Ground-state bootstrap of a Kerr oscillator with one- and three-photon driving

A bosonic mode a has, with no cut-off on the number of quanta,
  H = a†²a² − 2a†a − 3(a† + a) − 0.25(a†³ + a³).
Bound its lowest eigenvalue E₀ on both sides.

Bounds, including derived ones, are rounded outwards (lower ones down, upper ones up). Widths and growth factors come from the printed numbers.

Means are taken in a ground state, averaged over complex conjugation, so they are real. The equation of motion is
  [a, H] = 2a†a² − 0.75a†² − 2a − 3
For y(m, n) = ⟨a†ᵐaⁿ⟩, stationarity is the recursion
  2(m − n) y(m + 1, n + 1) + 0.75n y(m + 2, n − 1) − 0.75m y(m − 1, n + 2) + (m − n)(m + n − 3) y(m, n) + 0.75n(n − 1) y(m + 1, n − 2) + 3n y(m, n − 1) − 3m y(m − 1, n) − 0.75m(m − 1) y(m − 2, n + 1) + 0.25n(n − 2)(n − 1) y(m, n − 3) − 0.25m(m − 2)(m − 1) y(m − 3, n) = 0
Some of its first cases, as ⟨[O, H]⟩ = 0, are
  O = a: 2⟨a†a²⟩ − 0.75⟨a²⟩ − 2⟨a⟩ − 3 = 0
  O = a²: 4⟨a†a³⟩ − 1.5⟨a†a²⟩ − 2⟨a²⟩ − 7.5⟨a⟩ = 0
  O = a†a²: 2⟨a†²a³⟩ + 0.75⟨a⁴⟩ − 1.5⟨a†a³⟩ + 1.5⟨a²⟩ − 6⟨a†a⟩ = 0
  O = a³: 6⟨a†a⁴⟩ − 2.25⟨a†²a²⟩ − 9⟨a²⟩ − 4.5⟨a†a⟩ − 1.5 = 0
No operator lowers the ground energy, so ⟨O†[H, O]⟩ ≥ 0:
  O = a: −2⟨a†²a²⟩ + 0.75⟨a³⟩ + 2⟨a†a⟩ + 3⟨a⟩ ≥ 0
  O = a†: 2⟨a†²a²⟩ − 0.75⟨a³⟩ + 2⟨a†a⟩ − 3⟨a⟩ − 2 ≥ 0
  O = a†a: 2.25⟨a³⟩ + 3⟨a⟩ ≥ 0
  O = a²: −4⟨a†³a³⟩ + 1.5⟨a†a⁴⟩ + 2⟨a†²a²⟩ + 1.5⟨a³⟩ + 6⟨a†a²⟩ ≥ 0
  O = a†²: 4⟨a†³a³⟩ − 1.5⟨a†a⁴⟩ + 22⟨a†²a²⟩ − 4.5⟨a³⟩ − 6⟨a†a²⟩ + 16⟨a†a⟩ − 12⟨a⟩ − 4 ≥ 0

For a short certificate, H equals −10.59 + v†Gv, where the positive pivots of G's Gaussian elimination show that it is a sum of squares:
  v = (a², a†a, a†², a, a†, 1), G = [0.13688, 0.09459, 0, −0.3169, −0.1233, 0.1316; 0.09459, 0.8511, −0.09459, 0.80369, −0.5387, −2.693; 0, −0.09459, 0.01202, −0.1267, 0.05191, 0.3438; −0.3169, 0.80369, −0.1267, 2.10122, −0.28622, −4.009; −0.1233, −0.5387, 0.05191, −0.28622, 0.3856, 1.44388; 0.1316, −2.693, 0.3438, −4.009, 1.44388, 10.18036], pivots ≈ 0.14, 0.79, 6.3×10⁻⁴, 0.016, 7.1×10⁻⁴, 0.0075
So E₀ ≥ −10.59.

By themselves, squares O†O with O above degree 2 add nothing, since their leading terms can't cancel. They count in the rows that impose both ⟨O†O⟩ ≥ 0 and ⟨O†[H, O]⟩ ≥ 0. The table has the least and greatest ⟨H⟩ that the constraints allow, for all O up to a degree, from exactly checked semidefinite duals. The width between them is relative to 0.364, the best upper bound's gain over the best coherent state, whose energy is about −10.215.

constraints | free moments | lower | upper | width | seconds
squares only | 8 | −10.5805 | none | — | 0.02
both, degree 2 | 8 | −10.5805 | −9.850 | 2.0 | 0.04
both, degree 3 | 11 | −10.57934 | −10.5765 | 0.0078 | 0.06
both, degree 4 | 14 | −10.579228355 | −10.5792269 | 4.0×10⁻⁶ | 0.1
both, degree 5 | 17 | −10.579228346 | −10.579228345 | 2.7×10⁻⁹ | 0.2

A trial state with 70 oscillator states gives E₀ ≤ −10.579228345. With constraints left out at degree 3, each bound's distance from the opposite end of the best interval, [−10.579228346, −10.579228345], grows by the factor in brackets:

restriction | lower | upper
O above degree 2 only annihilates | −10.5804 (×10) | −10.541 (×14)
O above degree 2 has at most one creation operator | −10.57995 (×6.5) | −10.562 (×6.3)
⟨O†[H, O]⟩ ≥ 0 only to degree 2, stationarity kept | −10.57977 (×4.9) | −10.5706 (×3.2)
⟨O†O⟩ only to degree 2 | −10.5805 (×11) | −10.566 (×4.8)

With ⟨H⟩ at most the trial state's energy, the constraints bound other means, beside uncertified values.

mean of | certified at degree 3 | an optimum with squares only
a†a | [2.66387, 2.66415] | 2.66
a†²a² | [6.07053, 6.07142] | 6.07
a† + a | [3.21393, 3.21417] | 3.21
a†² + a² | [4.73212, 4.73280] | 4.73

The best coherent state, rounded to a = 1.6, gives E₀ ≤ −10.214. The ratio ⟨a†²a²⟩/⟨a†a⟩² is in [0.8552, 0.8556], so the number distribution is narrower than Poisson's. The variance of a + a† is in [0.7289, 0.7318], below the vacuum's 1.